Is there a gap in a qutrit chain with the move 11 ↔ 20?

Each site of an infinite chain has the states |0⟩, |1⟩, |2⟩, and H = Σhᵢ, where hᵢ acts on 2 consecutive sites as P₁ + P₂, with orthogonal projectors on
P₁: |11⟩ − |20⟩
P₂: the span of |01⟩, |02⟩, |12⟩
Bound Δ, the infimum of the positive spectrum over all finite defects and domain walls between zero-energy states.

All bounds are rounded outwards (lower ones down, upper ones up). The percentage width comes from the printed bounds.

The moves conserve the count N(1) + 2N(2). Up to period 3, the repeating patterns on which no term acts are 0 and 2.

Upper bounds. H maps a finite defect in such patterns only to other shapes and positions of it, and any positive level among these is at least Δ. A search of thousands of defects for low levels gave these examples:
- …000 11 222… and …000 20 222… form a closed class, which stays in place. On it 2H = [[5,−1], [−1,5]]. Here the lowest level is 2.
- …000 222… cannot move. On it H = 1.
- …222 01 000…, …222 111 000… and …222 12 000… form a closed class, which stays in place. On it 2H = [[3,−1,0], [−1,2,−1], [0,−1,3]]. Here the lowest level is 1/2.

On 3 sites, h₁+h₂ splits the strings on which it acts into connected classes:
001 (and 9 more with this spectrum): 1
011 020 (and 1 more with this spectrum): [[3,−1], [−1,3]]/2, eigenvalues 1, 2
012: 2
110 200 (and 1 more with this spectrum): [[1,−1], [−1,1]]/2, eigenvalues 0, 1
111 120 201: [[2,−1,−1], [−1,3,0], [−1,0,3]]/2, eigenvalues 1/2, 3/2, 2

A short certificate, checked exactly, is M = 0.5{h₁,h₂} + 0.5{h₂,h₃} + {h₁,h₃} + 0.18h₁ + 0.35h₂ + 0.18h₃ ≥ 0, with h² = h. The anticommutators have total weight 1 at each distance up to 2, as in H², and farther terms commute and have products ≥ 0. So the translates of M add up to at most H² − 0.29H, and Δ ≥ 0.29.

Lower bounds. Let εₘ be the least nonzero level of m consecutive terms with open ends. Terms more than 1 apart commute, so their products are ≥ 0, and ‖h‖ ≤ 1. Squaring the block and adding its translates, as Knabe did, then gives Δ ≥ (mεₘ − 1)/(m − 1). Gosset and Mozgunov's weights j(m + 1 − j) on the terms give (28/27)(ε₆ − 3/28) at m = 6. More flexibly, a semidefinite program makes Σᵢⱼhᵢhⱼ/(m − |i − j|) − γΣhᵢ/m + Y⊗1 − 1⊗Y ≥ 0 on the block, where Y acts on the excited states of m − 1 terms, within each class of strings that they connect. Over all translates Y cancels and only distant products are missing, so H² ≥ γH and Δ ≥ γ.
m | largest matrix | εₘ ≥ | in the class of | Knabe | Gosset–Mozgunov | unknowns in Y | γ | seconds
2 | 3 | 1/2 | 111 | none | none | 4 | 0.381 | 0.05
3 | 5 | 1/2 | 1110 | 1/4 | 5/18 | 25 | 0.499999 | 0.1
4 | 8 | 1/2 | 11100 | 1/3 | 5/14 | – | not run | 0.04
5 | 13 | 0.499999 | 111000 | 0.374 | 0.390 | – | not run | 0.1
6 | 21 | 0.499999 | 1110000 | 0.399 | 0.407 | – | not run | 0.3

What mattered at m = 3. Each version of that inequality is limited by a worst block state (uncertified), whose products at distance 0, 1, … add up to about the best γ, in units of its energy. With Y = 0 it has 25, 50, 25% of its energy on successive terms (averaged over degenerate states), whereas Y forces equal shares.
version | % of its energy in the leading parts of h | products by distance | γ
Y = 0 | P₂: 67, P₁: 33 | 1.000, −0.750, ≈0 | 0.249
no products beyond distance 1 | P₂: 67, P₁: 33 | 1.000, −0.500 | 0.499999
full | P₂: 67, P₁: 33 | 1.000, −0.500, ≈0 | 0.499999

So 0.499999 ≤ Δ ≤ 1/2, a width of under 0.001% of the upper bound.